The one-dimensional exponential model of [Li–H–H]³⁺

Two electrons on a continuous line repel by w(r) = exp(−r/2), in atomic units. Fixed nuclei of charges 3, 1 and 1 at x = −2, 0 and 2 attract each with v(x) = −3 exp(−|x + 2|/2) − exp(−|x|/2) − exp(−|x − 2|/2). E is the lowest singlet, and E′ the lowest triplet. Nuclear repulsion is not included.

Bounds, including those on v and orbital energies, are rounded outwards (lower ones down, upper ones up). Gaps come from the printed numbers.

Cutting the line at ±8 with Neumann conditions can only lower E, and v ≥ −0.175 outside. With one or two electrons out there, their repulsion dropped and the rest bounded as below, the energy is at least −2.650 − 0.175 = −2.825 or −2 × 0.175 = −0.350. So a lower bound for |x| < 8 holds on the whole line, up to −2.825.

At the nuclei, v(−2) = −3 − exp(−1) − exp(−2) = −3.503, v(0) = −3 exp(−1) − 1 − exp(−1) = −2.472 and v(2) = −3 exp(−2) − exp(−1) − 1 = −1.774. Inside the cuts, orbitals 1 to 4 have energies of at least −2.650, −1.915, −1.380, −0.984. Dropping w gives E ≥ −2 × 2.650 = −5.300.

A preliminary trial state gives E ≤ −4.64. Bazley's inequality w ≥ P[P(w + c)⁻¹P]⁻¹P − c holds for any projection P and shift c > 0. If P keeps the orbital products with energy under the cutoff −4.64 + c, all others stay at or above −4.64, and a finite matrix gives the bound. For the orbitals (1,1) alone, ⟨w⟩ ≈ 0.680 would become 1/0.87454 − 0.5 ≈ 0.643 at c = 0.5. The cutoff −4.14 keeps (1,1) and (1,2), where 1/(w + 0.5) ≈ [[0.875, −0.060], [−0.060, 0.994]]. From unrounded entries and orbital energies, H becomes [[−4.651, 0.069], [0.069, −4.053]], which gives −4.659. The best trial state's main configurations in the first eight orbitals have these uncertified weights.
orbitals | energy | in that matrix's lowest state | in the best trial state
(1,1) | −2 × 2.650 = −5.300 | 0.9872 | 0.9699
(1,2) | −2.650 − 1.915 = −4.565 | 0.0128 | 0.0139
(1,3) | −2.650 − 1.380 = −4.030 | left out | 0.0064
(2,2) | −2 × 1.915 = −3.830 | left out | 0.0061
(1,4) | −2.650 − 0.984 = −3.634 | left out | 0.0022
(2,3) | −1.915 − 1.380 = −3.295 | left out | 0.0008
all others | – | under 0.0005 | 0.0007

Rayleigh–Ritz with walls at ±8 gives upper bounds, and gaps are relative to w's effect, 0.653.
c | cutoff | Neumann states | lower | upper | gap | time
0.5 | −4.14 | 2 | −4.659 | −4.625 | 5.2% | 20 ms
1.5 | −3.14 | 7 | −4.6489 | −4.6447 | 0.64% | 20 ms
3 | −1.64 | 24 | −4.6476 | −4.6465 | 0.17% | 20 ms
5 | 0.36 | 66 | −4.64727 | −4.64690 | 0.057% | 30 ms
10 | 5.36 | 175 | −4.647148 | −4.647072 | 0.012% | 50 ms
30 | 25.36 | 597 | −4.6471203 | −4.6471129 | 0.0011% | 0.42 s
So −4.6471203 ≤ E ≤ −4.6471129. Removing one electron leaves [Li–H–H]⁴⁺ in [−2.64947, −2.64946], costing 1.9976429 to 1.9976603.

The same method encloses the other state.
state | bound without w (inside the cuts) | main orbitals and weight | lower | upper | minus E
lowest triplet | −4.565 | (1,2), 97% | −4.2012515 | −4.2012443 | [0.4458614, 0.4458760]

Moving the three nuclei gives:
spacings | nuclear repulsion | that plus E | E′ − E
1, 1 | 4w(1) + 3w(2) = 3.5298 | [−2.11819, −2.11818] | [0.72596, 0.72600]
1.5, 1.5 | 4w(1.5) + 3w(3) = 2.5589 | [−2.52973, −2.52972] | [0.53860, 0.53863]
2, 2 | 4w(2) + 3w(4) = 1.87752361 | [−2.7695967, −2.7695892] | [0.4458614, 0.4458760]
2.5, 2.5 | 4w(2.5) + 3w(5) = 1.3923 | [−2.92676, −2.92673] | [0.41354, 0.41357]
3.5, 3.5 | 4w(3.5) + 3w(7) = 0.7857 | [−3.13029, −3.13024] | [0.45186, 0.45193]
The total falls at each step outwards.